Moment hierarchy for the spin-1/2 XXZ model in a field on a bond-depleted body-centred cubic lattice, J = (0.4, 1, 1, 0.5), Δ = 2, h = 4

Spins 1/2 with Pauli matrices X, Y, Z sit on an infinite body-centred cubic lattice with 3/8 of its bonds removed. Its 3D cell has two sites (A, B), and B(−1,−1,−1) is B shifted by (−1,−1,−1) cells. Each cell's five bonds form four symmetry classes:
class 1, J₁ = 0.4: A–B (making dimers)
class 2, J₂ = 1: A–B(−1,−1,−1) (making dimers)
class 3, J₃ = 1: A–A(1,0,0), A–A(0,1,0) (making sheets)
class 4, J₄ = 0.5: A–B(0,0,−1) (making dimers)
H = Σ J (XᵢXⱼ + YᵢYⱼ + Δ ZᵢZⱼ) − h Σ Zᵢ counts each bond once, with Δ = 2 and h = 4. Bound the ground-state energy per site, e.

Bounds and proved ranges are rounded outwards (lower ends down, upper ends up), and the levels in the term-by-term sum down. Gaps and percentages come from the printed numbers.

Let t₁, t₂, t₃, t₄ be the means of ⟨XX + YY⟩ over each class, z₁, z₂, z₃, z₄ those of ⟨ZZ⟩ over each class and m(A), m(B) those of ⟨Z⟩ over each letter's sites. Then e = 0.2 t₁ + 0.5 t₂ + t₃ + 0.25 t₄ + 0.4 z₁ + z₂ + 2z₃ + 0.5 z₄ − 2m(A) − 2m(B). Averaged over spin rotations about z, a bond has ⟨XX⟩ = ⟨YY⟩ = t/2. Let each bond take the field (40/59)|J| from an A site and (40/19)|J| from a B site. One bond splits into blocks with ZZ = −1 and 1, with levels −0.8 ± √(0.8² + (640/1121)²), −1756/5605, 10724/5605 in class 1; −2 ± √(2² + (1600/1121)²), −878/1121, 5362/1121 in class 2; −4, 0, 38/59, 198/59 in class 3; −1 ± √(1² + (800/1121)²), −439/1121, 2681/1121 in class 4. Term by term, e ≥ −(1/2) × 1.7829 − (1/2) × 4.4571 − 4 − (1/2) × 2.2286 = −8.2343.

Any state bounds e from above. These repeat a unit along the given cell vectors, perhaps with commuting or disjoint gates on top, so that interval arithmetic can evaluate them on the infinite lattice.
optimized unit | repeated by | e ≤
four unentangled spins | (1,1,0) (1,−1,0) (0,0,1) | −4.0180
four spins with 10 commuting gates exp(−iθSᶻSᶻ), one a bond, in local axes | (1,1,0) (1,−1,0) (0,0,1) | −4.2266
one 16-site cluster | (2,2,0) (1,−1,1) (1,−1,−1) | −4.1683
one 16-site cluster joined by two 4-site gates | (2,2,0) (1,−1,1) (1,−1,−1) | −4.2259

The matrix ⟨P†Q⟩ over any list of operators is positive semidefinite in every state. A ground state averaged over symmetries keeps its energy, so entries can be equated under translations and 2 point operations, and many vanish or coincide by spin symmetries and time reversal. Optimizing over the remaining entries, or moments, is a semidefinite program, whose dual certificate is verified in interval arithmetic. Lists are centred on A and B, with 1 included, and reach is the sum of an operator's sites' distances from the centre, in bonds. For example, with A, B, B(−1,−1,−1), A(1,0,0) as sites 0 to 3, the matrix's real part includes
P \ Q | X₀ | X₁ | X₂ | iZ₀Y₂ | iZ₀Y₃
X₀ | 1 | (1/2)t₁ | (1/2)t₂ | (1/2)t₂ | (1/2)t₃
X₁ | (1/2)t₁ | 1 | ⟨X₁X₂⟩ | 0 | 0
X₂ | (1/2)t₂ | ⟨X₁X₂⟩ | 1 | −z₂ | 0
iZ₀Y₂ | (1/2)t₂ | 0 | −z₂ | 1 | ⟨Y₂Y₃⟩
iZ₀Y₃ | (1/2)t₃ | 0 | 0 | ⟨Y₂Y₃⟩ | 1

rung | operators added (how many at each centre) | moments | e ≥ | relative gap to −4.2266 | seconds
1 | X, Y, Z to reach 1 (24+12); H's own bond strings to reach 1 (21+9) | 82 | −4.8589 | 15% | <0.1
2 | X, Y, Z to reach 2 (90+60) | 408 | −4.8502 | 15% | 0.2
3 | other Pauli strings on bonds to reach 1 (42+18) | 602 | −4.4922 | 6.3% | 0.3
4 | X, Y, Z to reach 3 (231+189); other Pauli strings on bonds to reach 3 (222+126) | 3390 | −4.3866 | 3.8% | 13

Starting from rung 3's −4.4922, each group of operators is either dropped or extended by one shell, and the extensions' gains were used to choose rung 4:
operators | e ≥ if dropped | next reach (how many) | moments | e ≥ if extended
X, Y, Z | −4.7843 | 3 (231+189) | 1610 | −4.4540
H's own bond strings | −4.4958 | 3 (111+63) | 1964 | −4.4667
other Pauli strings on bonds | −4.8502 | 3 (222+126) | 2170 | −4.4030
Dropping other Pauli strings on bonds costs most, 0.358 or 135% of that rung's gap. Of the extensions that were run, that of other Pauli strings on bonds gains most, 0.0892 or 34% of that rung's gap.

Rung 4 raises the −8.2343 found by hand to −4.3866, with a separate certificate that isn't printed. So −4.3866 ≤ e ≤ −4.2266, which is 0.2086 to 0.3686 below the unentangled state's −4.0180. Diagonalizing 16 sites with periods (2,2,0) (1,−1,1) (1,−1,−1) gives an uncertified −4.3107. Minimizing and maximizing a mean under rung 3 and e ≤ −4.2266 bounds it too.
symmetry-averaged mean | rung 4, uncertified | best trial state | proved range
t₁ | −0.363 | −0.156 | −0.964 to 0.608
t₂ | −0.497 | −0.274 | −1.128 to 0.075
t₃ | −0.519 | −0.302 | not run
t₄ | −0.383 | −0.173 | not run
z₁ | −0.345 | −0.181 | not run
z₂ | −0.357 | −0.196 | not run
z₃ | −0.761 | −0.887 | not run
z₄ | −0.337 | −0.182 | not run
m(A) | −0.009 | −0.001 | not run
m(B) | 0.641 | 0.792 | ≥ 0.018
XX on A–B(−1,0,0) (2 steps) | 0.142 | not run | −0.383 to 0.495
XX on A–A(1,1,0) (2 steps) | 0.147 | not run | −0.209 to 0.589
XX on A–B(−1,−1,0) (3 steps) | −0.148 | not run | −0.720 to 0.668
XX on A–A(1,0,1) (3 steps) | −0.088 | not run | not run
XX on A–B(−2,−1,0) (4 steps) | 0.144 | not run | not run

At other values of h, rung 3 and a state with commuting gates, its repeating unit and angles chosen afresh for each row, give these bounds, beside some of the rung's uncertified means:
h | e ≥ | e ≤ | relative gap | m(A) | m(B) | XX on A–B(−1,0,0)
1 | −4.1763 | −4.1118 | 1.6% | −0.01 | 0.05 | 0.06
2 | −4.2094 | −4.1118 | 2.4% | −0.01 | 0.10 | 0.07
3 | −4.2836 | −4.1118 | 4.2% | −0.01 | 0.25 | 0.12
5 | −4.8568 | −4.7229 | 2.8% | 0.03 | 0.92 | 0.08
6 | −5.3554 | −5.2121 | 2.7% | 0.05 | 0.97 | 0.05
8 | −6.4056 | −6.2219 | 3.0% | 0.11 | 0.98 | 0.06